Random springs in a harmonic Kekulé honeycomb lattice: the zero-point energy

Atoms of mass 1 on the infinite Kekulé honeycomb lattice (disjoint hexagons, joined by link bonds) have one displacement x each. A site has 2 hexagon bonds and 1 link bond. A bond costs ½K(x_i − x_j)², with K = 4 (hexagon) and 1 (link). Independently, with probability 3/4, each link bond has its stiffness multiplied by 4.
Bound the quantum ground-state energy per atom, e, with ħ = 1.

Bounds and ranges, including those in percent, are rounded outwards (lower ends down, upper ends up). Gaps and other percentages come from the printed bounds.

Let ξ = 1 or 4 be the factor on a link bond's stiffness, so that ξ_k = ⟨ξᵏ⟩ = 13/4, 49/4, 193/4, 769/4. With D the force-constant matrix in mass-weighted coordinates, e = ½ tr √D per atom. This is 1.392357 to 1.392414 if every ξ = 1, and 1.635642 to 1.635710 if every ξ = 4. It is jointly concave in the ξ's and, as a trace norm, jointly convex in their square roots. By Jensen's inequality, the uniform crystal with ξ = 13/4 gives e ≤ 1.5829, and that with ξ = 49/16 = ⟨√ξ⟩² gives e ≥ 1.5689. Raising one ξ lowers D^(−1/2), and with it the slope of e in any other, so e is also concave in the probability. Two pure domains thus give e ≥ 1/4 × 1.392357 + 3/4 × 1.635642 ≥ 1.5748.

At most μ₀ = 1 mode per atom can have ω > 0. The moments μ_k = tr Dᵏ per atom are sums over closed walks on the springs. Staying on one has the weight K(1/m_i + 1/m_j), and stepping to another at the same atom ±K/m. Using one link bond j times brings a factor ξ_j:
μ₁ = 8 + ξ₁ = 45/4
μ₂ = 96 + 16ξ₁ + 2ξ₂ = 345/2
μ₃ = 1280 + 288ξ₁ + 48ξ₂ + 4ξ₃ = 2997
μ₄ = 17920 + 5120ξ₁ + 1024ξ₂ + 64ξ₁² + 128ξ₃ + 8ξ₄ = 55494

Now 2e sums ω over the modes, and μ_k sums ω²ᵏ. By Hölder's inequality, e ≤ ½√(μ₀μ₁) ≤ 1.6771 and e ≥ ½√(μ₁³/μ₂) ≥ 1.4364. Polynomials that are nonnegative for ω ≥ 0 and have no odd power beyond ω, summed over the modes, do better:
(ω − 2)²(ω − 4)²(ω² + 12ω + 44) = ω⁶ − 48ω⁴ + 1200ω² − 3456ω + 2816 ≥ 0, so 6912e ≤ 2816μ₀ + 1200μ₁ − 48μ₂ + μ₃, or e ≤ 1.5963.
ω(ω − 3)²(ω − 4)²(61ω³ + 854ω² + 4309ω + 8232) = 61ω⁸ − 3194ω⁶ + 64621ω⁴ − 762480ω² + 1185408ω ≥ 0, so 2370816e ≥ 762480μ₁ − 64621μ₂ + 3194μ₃ − 61μ₄, or e ≥ 1.5260.

Such polynomials with n double roots need the moments up to μ_2n, and the best roots are Gauss nodes. The moments are exact, from an expansion in the fluctuations of ξ with the listed number of terms.
n | μ_2n/μ_(2n−1) | terms | e ≥ | e ≤ | gap/upper bound | seconds from n − 1 to n
2 | 18.5 | 20 | 1.538 | 1.593 | 3.5% | 0.002
3 | 19.8 | 61 | 1.5607 | 1.5825 | 1.4% | 0.003
4 | 20.5 | 163 | 1.5681 | 1.5789 | 0.68% | 0.003
5 | 21.0 | 426 | 1.5717 | 1.5777 | 0.38% | 0.005
6 | 21.4 | 1069 | 1.5733 | 1.5771 | 0.24% | 0.007
8 | 21.9 | 6503 | 1.57485 | 1.57656 | 0.11% | 0.04
10 | 22.3 | 37760 | 1.57546 | 1.57638 | 0.058% | 0.2
12 | 22.5 | 214363 | 1.57574 | 1.57629 | 0.035% | 1
14 | 22.6 | 1195691 | 1.57589 | 1.57625 | 0.023% | 9
15 | 22.7 | 2814360 | 1.575942 | 1.576232 | 0.018% | 25
In all, 1.575942 ≤ e ≤ 1.576232.

The random mixture lies 0.06% to 0.09% above two pure domains. At other probabilities, with n = 14:
probability | μ₁ | μ₂ | e ≥ | e ≤ | excess over domains
0.1 | 9.3 | 121.8 | 1.41707 | 1.41750 | 0.02% to 0.06%
0.25 | 9.75 | 133.5 | 1.45425 | 1.45469 | 0.06% to 0.11%
0.5 | 10.5 | 153 | 1.51551 | 1.51592 | 0.09% to 0.13%
0.9 | 11.7 | 184.2 | 1.61172 | 1.61206 | 0.02% to 0.05%